A ladder of bounds on the lowest ¹A₁, ³A₁ and ³B₂ levels of BeH₃⁵⁺ (60° rhombus, R = 1.25 bohr)

Two electrons move in the continuum around fixed nuclei: H(1), Be, H(2) and H(3) go round a rhombus of side R, whose angle at H(1) is 60°, where R = 1.25. In atomic units Ĥ = h₁ + h₂ + 1/r₁₂, with h = −∇²/2 − 1/r_H(1) − 4/r_Be − 1/r_H(2) − 1/r_H(3). Energies omit the nuclear repulsion, 2·1/1.25 + 3·4/1.25 + 1/2.165 ≈ 11.662. The point group is C2v, with H(1) at (0, 1.08, −0.27), Be at (0, 0, 0.36), H(2) at (0, −1.08, −0.27) and H(3) at (0, 0, −0.89). In each of the sectors ¹A₁ (totally symmetric), ³A₁ and ³B₂ (transforming like y), the levels are E₀ ≤ E₁ ≤ …, with each multiplet counted once. Enclose E₀.

Bounds are rounded outwards (lower ones and ρ down, upper ones up). Percentage gaps come from the printed numbers.

The simplest bound unites the centres. With the hydrogen-like g_A = −∇²/2 − 7/r_A, h = (1/7)g_H(1) + (4/7)g_Be + (1/7)g_H(2) + (1/7)g_H(3), so dropping the repulsion and filling each g's shells gives at least −49 for singlets (1s²) and −30.625 for triplets (1s 2s). The states of h below −1.12 are counted by the eigenvalues above 1 of its Birman–Schwinger kernel. Expanding that in 2024 Sturmians, with a bound on the rest, shows that eigenvalue number 31 is at most 0.963, so there are only 30: 13×a₁ + 7×b₂ + 7×b₁ + 3×a₂. Gaussian orbitals |i⟩ approximate those, and 4×a₁ + 2×b₂ + b₁ more allow for correlation. Bounds on their residuals prove h ≥ Σ eᵢ|i⟩⟨i| − 1.12(1 − P), where P projects on all 37. These are the main ones used below, with their radius about the centre of charge, their mean inverse distance from each kind of centre (which shows where they sit) and their e:

orbital | √⟨r²⟩ | ⟨1/r_H(1)⟩ | ⟨1/r_Be⟩ | ⟨1/r_H(3)⟩ | e
1a₁ | 0.549 | 0.81 | 3.98 | 0.82 | −10.418
2a₁ | 1.05 | 0.94 | 1.15 | 1.44 | −5.024
1b₂ | 1.16 | 1.06 | 1.06 | 0.78 | −4.591
3a₁ | 1.5 | 0.68 | 1.10 | 0.60 | −3.718
4a₁ | 1.6 | 0.79 | 0.76 | 0.98 | −2.916
2b₂ | 1.7 | 0.74 | 0.78 | 0.69 | −2.739
5a₁ | 1.8 | 0.65 | 0.76 | 0.70 | −2.555
3b₂ | 2.4 | 0.55 | 0.59 | 0.47 | −2.230
4b₂ | 2.6 | 0.54 | 0.47 | 0.49 | −1.643

¹A₁ has 17·18/2 (a₁⊗a₁) + 9·10/2 (b₂⊗b₂) + 8·9/2 (b₁⊗b₁) + 3·4/2 (a₂⊗a₂) = 240 configurations. ³A₁ has 17·16/2 (a₁⊗a₁) + 9·8/2 (b₂⊗b₂) + 8·7/2 (b₁⊗b₁) + 3·2/2 (a₂⊗a₂) = 203 configurations. ³B₂ has 17·9 (a₁⊗b₂) + 8·3 (b₁⊗a₂) = 177 configurations. Without repulsion a configuration has its bare energy, the sum of its e. A state with an electron outside P is only known to lie above −10.418 − 1.12 = −11.538, a ceiling on every bound from these orbitals. Bazley's projection restores part of the repulsion: by Cauchy–Schwarz, 1/r₁₂ is at least the operator that is (Q r₁₂ Q)⁻¹ on a set Q of configurations and 0 elsewhere, so that replacement lowers every level.

Alone in Q, a configuration is lifted by 1/⟨r₁₂⟩, which is less than its true ⟨1/r₁₂⟩, while the others stay at their bare energies. The lowest few are:

sector | configuration | bare | ⟨r₁₂⟩ | bare + 1/⟨r₁₂⟩ | ⟨1/r₁₂⟩
¹A₁ | (1a₁)² | −10.418 − 10.418 = −20.836 | 0.5497 | −19.02 | 2.49
¹A₁ | 1a₁ 2a₁ | −10.418 − 5.024 = −15.442 | 1.182 | −14.60 | 1.14
¹A₁ | 1a₁ 3a₁ | −10.418 − 3.718 = −14.136 | 1.291 | −13.36 | 1.07
¹A₁ | 1a₁ 4a₁ | −10.418 − 2.916 = −13.334 | 1.603 | −12.71 | 0.770
³A₁ | 1a₁ 2a₁ | −10.418 − 5.024 = −15.442 | 1.251 | −14.64 | 0.926
³A₁ | 1a₁ 3a₁ | −10.418 − 3.718 = −14.136 | 1.334 | −13.39 | 0.885
³A₁ | 1a₁ 4a₁ | −10.418 − 2.916 = −13.334 | 1.616 | −12.72 | 0.730
³A₁ | 1a₁ 5a₁ | −10.418 − 2.555 = −12.973 | 1.866 | −12.44 | 0.665
³B₂ | 1a₁ 1b₂ | −10.418 − 4.591 = −15.009 | 1.223 | −14.19 | 0.960
³B₂ | 1a₁ 2b₂ | −10.418 − 2.739 = −13.157 | 1.654 | −12.55 | 0.734
³B₂ | 1a₁ 3b₂ | −10.418 − 2.230 = −12.648 | 2.234 | −12.20 | 0.557
³B₂ | 1a₁ 4b₂ | −10.418 − 1.643 = −12.061 | 2.560 | −11.67 | 0.466

With Q made of all configurations of the lowest orbitals (48 s in all), each sector's first two levels are bounded as follows:

orbitals | size of Q in ¹A₁ | E₀ ≥ | E₁ ≥ | size of Q in ³A₁ | E₀ ≥ | E₁ ≥ | size of Q in ³B₂ | E₀ ≥ | E₁ ≥
1 | 1 | −19.017 | −15.442 | 0 | −15.442 | −14.136 | 0 | −15.009 | −13.157
2 | 3 | −18.979 | −14.565 | 1 | −14.643 | −14.136 | 0 | −15.009 | −13.157
3 | 4 | −18.976 | −14.562 | 1 | −14.643 | −14.136 | 2 | −14.190 | −13.157
4 | 5 | −18.973 | −14.560 | 1 | −14.643 | −14.136 | 2 | −14.190 | −13.157
6 | 12 | −18.940 | −14.550 | 6 | −14.631 | −13.379 | 4 | −14.183 | −13.157
9 | 21 | −18.927 | −14.524 | 12 | −14.614 | −13.378 | 10 | −14.171 | −12.648
13 | 34 | −18.920 | −14.512 | 21 | −14.608 | −13.374 | 21 | −14.150 | −12.533
30 | 153 | −18.900 | −14.498 | 123 | −14.598 | −13.345 | 112 | −14.141 | −12.510
33 | 190 | −18.869 | −14.468 | 157 | −14.584 | −13.340 | 141 | −14.136 | −12.490
37 | 240 | −18.707 | −14.428 | 203 | −14.564 | −13.308 | 177 | −14.108 | −12.483

For a normalized ψ of K symmetrized correlated Gaussians, λ = ⟨Ĥ⟩ is an upper bound and r = (Ĥ − λ)ψ is the residual. If λ < ρ ≤ E₁, then (Ĥ − E₀)(Ĥ − ρ) ≥ 0, which gives Temple's E₀ ≥ λ − ‖r‖²/(ρ − λ). Even with half its kinetic energy, h is certified to stay above −19.8. So with T the electrons' kinetic energy and any s > 0, Ĥ + c ≥ (T + s)/2 for c = 39.6 + s/2. Dividing the product by Ĥ + c discounts the residual's short wavelengths, and gives the weighted bound E₀ ≥ λ − μ(ρ + c)/(ρ − λ) for a certified μ ≥ 2⟨r|(T + s)⁻¹|r⟩. Both norms are rounded up far enough to cover the rounding of λ.

¹A₁ has ρ = −14.428, s = 10 and c = 44.6:

K | λ | ‖r‖² | μ | Temple's bound | weighted bound | seconds
2 | −18.153 | 119 | 0.717 | −50.1 | −23.961 | 0.1
4 | −18.404 | 83.0 | 0.206 | −39.3 | −19.968 | 0.2
8 | −18.485 | 39.6 | 0.0308 | −28.25 | −18.715 | 0.4
16 | −18.4977 | 18.9 | 0.00602 | −23.15 | −18.5424 | 0.8
32 | −18.50010 | 8.73 | 0.000750 | −20.65 | −18.50566 | 1.8
64 | −18.500374 | 2.60 | 6.80×10⁻⁵ | −19.139 | −18.500878 | 5.5
128 | −18.5003998 | 1.41 | 5.92×10⁻⁶ | −18.847 | −18.5004437 | 20

In the last row ρ − λ = 4.0723998, so the weighted bound subtracts 5.92×10⁻⁶·30.172/4.0723998 ≤ 0.0000439.

³A₁ has ρ = −13.308, s = 10 and c = 44.6:

K | λ | ‖r‖² | μ | Temple's bound | weighted bound | seconds
4 | −14.393 | 57.4 | 0.226 | −67.3 | −20.911 | 0.3
8 | −14.492 | 39.7 | 0.0840 | −48.1 | −16.713 | 0.6
16 | −14.533 | 20.2 | 0.0257 | −31.1 | −15.190 | 1.3
32 | −14.544 | 9.99 | 0.00436 | −22.63 | −14.655 | 3.3
64 | −14.5464 | 4.46 | 0.000490 | −18.15 | −14.5588 | 9.0
128 | −14.54662 | 1.48 | 5.83×10⁻⁵ | −15.75 | −14.54810 | 26
256 | −14.546645 | 0.955 | 7.25×10⁻⁶ | −15.318 | −14.546829 | 88

In the last row ρ − λ = 1.238645, so the weighted bound subtracts 7.25×10⁻⁶·31.292/1.238645 ≤ 0.000184.

³B₂ has ρ = −12.483, s = 10 and c = 44.6:

K | λ | ‖r‖² | μ | Temple's bound | weighted bound | seconds
4 | −13.961 | 51.1 | 0.176 | −48.6 | −17.786 | 0.2
8 | −14.059 | 26.5 | 0.0457 | −30.9 | −14.991 | 0.5
16 | −14.081 | 13.5 | 0.0108 | −22.53 | −14.299 | 1.2
32 | −14.0863 | 7.62 | 0.00209 | −18.84 | −14.1282 | 3.1
64 | −14.08723 | 3.69 | 0.000259 | −16.39 | −14.09242 | 8.6
128 | −14.087336 | 1.34 | 3.01×10⁻⁵ | −14.923 | −14.087939 | 29
256 | −14.087347 | 0.802 | 6.20×10⁻⁶ | −14.588 | −14.087472 | 86

In the last row ρ − λ = 1.604347, so the weighted bound subtracts 6.20×10⁻⁶·32.117/1.604347 ≤ 0.000125.

Here are the lower bounds together. In brackets is each one's gap to the best upper bound, relative to the ionization energy (the ion's ground energy, from a separate trial function, less this level's upper bound: −10.416 + 18.500 = 8.084 for ¹A₁, −10.416 + 14.546 = 4.130 for ³A₁, −10.416 + 14.087 = 3.671 for ³B₂).

method | ¹A₁ | ³A₁ | ³B₂
united centres | −49 (377%) | −30.625 (389%) | −30.625 (450%)
bare | −20.836 (29%) | −15.442 (22%) | −15.009 (25%)
Bazley, one configuration | −19.017 (6.4%) | −14.643 (2.3%) | −14.192 (2.9%)
Bazley, 37 orbitals | −18.707 (2.6%) | −14.564 (0.42%) | −14.108 (0.56%)
Temple | −18.847 (4.3%) | −15.318 (19%) | −14.588 (14%)
weighted | −18.5004437 (0.00054%) | −14.546829 (0.0045%) | −14.087472 (0.0034%)
E₀ ∈ | [−18.5004437, −18.5003998] | [−14.546829, −14.546645] | [−14.087472, −14.087347]

³A₁ − ¹A₁ is in [3.9535708, 3.9537987], and the first row whose bound on ³A₁ proves that order is "bare". ³B₂ − ¹A₁ is in [4.4129278, 4.4130967], and the first row whose bound on ³B₂ proves that order is "bare". Adding at least 11.661 for the centres puts ¹A₁ above −6.840, at least 6.757 above separated ground-state Be²⁺ + H⁺ + H⁺ + H⁺ (at most −(4 − 5/16)² ≤ −13.597, by a screened 1s² trial function). Adding at least 11.661 for the centres puts ³A₁ above −2.886, at least 5.614 above separated ground-state Be³⁺ + H + H⁺ + H⁺ (−8 − 1/2 = −8.5). The lowest triplet is ³A₁, as the same methods give ³B₂ ≥ −14.087472, ³B₁ ≥ −13.532 and ³A₂ ≥ −12.289. The last trial functions have these means, which are not bounds (Σ runs over the electrons, and equivalent centres are averaged):

state | kinetic energy | r₁₂ | 1/r₁₂ | Σ1/r_H(1) | Σ1/r_Be | Σ1/r_H(3)
¹A₁ | 13.547 | 0.624 | 2.174 | 1.625 | 7.331 | 1.649
³A₁ | 10.377 | 1.34 | 0.858 | 1.731 | 5.019 | 2.243
³B₂ | 9.984 | 1.33 | 0.876 | 1.873 | 4.904 | 1.587